A Delsarte–Yudin test of the axes through a cyclic code of length 12 and dimension 6 over GF(3) as a ground state of 1/(r² + 2) on ℝP²³

N = 729 undirected axes in ℝ²⁴ act as classical particles. Two at an angle θ have the distance r = sin θ. The energy E sums 1/(r² + 2) over all 265356 pairs, and E₀ is its minimum. The candidate is the axes through the sequences of length 12 over GF(3) that obey the linear recurrence with characteristic polynomial z⁶ + z⁵ + 2z³ + z + 1, with each symbol replaced by a vertex of an equilateral triangle centred at 0 and the whole vector normalized.

Bounds are rounded outwards (lower ones down, upper ones up). Unlike other decimals, differences from a bound (also as percentages) use its printed value, and shares of the slack are rounded so that they add up.

Words that differ in w places have the inner product 1 − (1/8)w. The code is linear, and listing it gives each word's partners as 36 at w = 4, 84 at w = 6, 144 at w = 7, 162 at w = 8, 152 at w = 9, 144 at w = 10, 6 at w = 12. For axes these inner products are squared.

With t = cos²θ, a pair has f(t) = 1/(3 − t). The zonal polynomials of ℝP²³ are P₁ = (24t − 1)/23, P₂ = (728t² − 156t + 3)/575, P₃ = (1792t³ − 840t² + 84t − 1)/1035, … Decimals are calculated from unrounded values, and then rounded.
t | partners n | f | P₁ | P₂ | P₃
0 | 162 | 1/3 | −1/23 | 3/575 | −1/1035
1/64 | 296 | 64/191 | −5/184 | 379/294400 | 13/117760
1/16 | 228 | 16/47 | 1/46 | −5/736 | 1/736
1/4 | 42 | 4/11 | 5/23 | 19/1150 | −1/230
So E/N = ½ Σ n f = 12149485/98747. The candidate's structure factors S_k = 1 + Σ n P_k are S₁ = 0, S₂ = 50463/36800, S₃ = 14769/14720, so it's a 1-design. Any configuration's S_k are sums of squares, and for h = Σ c_k P_k,
2E/N = 729c₀ − h(1) + Σ n (f − h) + Σ_(k≥1) c_k S_k.
A bound needs h ≤ f and c₁, c₂, … ≥ 0.

Interpolating f at its own 0, 1/64, 1/64, 1/16, 1/16, 1/4, 1/4 gives Newton coefficients 1/3, 64/573, 4096/109443, 65536/5143821, 0.0043372675, 0.0015771882, 0.00057352298, and h = 0.33815254 + 0.11479048 P₁ + 0.034552889 P₂ + 0.0094216475 P₃ + 0.0023514462 P₄ + 0.00051679972 P₅ + (7.6829691×10⁻⁵) P₆. It proves E₀/N ≥ 123.0066, and misses the candidate by (c₂S₂ + c₃S₃ + c₄S₄ + c₅S₅ + c₆S₆)/2 ≈ 0.030.

In an ideal 2-design, the 728 partners would have Σt = 235/8, Σt² = 521/208. Radau quadrature puts them at 0 and the root of 6110t − 521, that is at 0, 0.0853, with weights 383.51, 344.49. Let h touch f nearby. The divided differences of f at 0, 1/7, 1/7 are
order 0: 1/3, 7/20, 7/20
order 1: 7/60, 49/400
order 2: 49/1200
Newton's products expand as
t = 1/24 + (23/24) P₁
t(t − 1/7) = −5/4368 + (23/336) P₁ + (575/728) P₂
So h = 50641/149760 + (6601/57600) P₁ + (161/4992) P₂. The slack f − h = (49/1200)t(t − 1/7)²/(3 − t) is nonnegative on [0, 1). Hence E₀/N ≥ (729c₀ − h(1))/2 = (729 × 50641/149760 − 97/200)/2, and
123.0123 ≤ E₀/N ≤ 123.0365.

These bounds differ by 0.0242, which is 47% of the 0.0510 saved over random positions. Of the slack, 2.1% comes from t = 1/64, 2.7% from t = 1/16, 3.7% from t = 1/4 and 91.5% from S₂.

Lower degrees give 122.987 (degree 1, contacts at 0.04).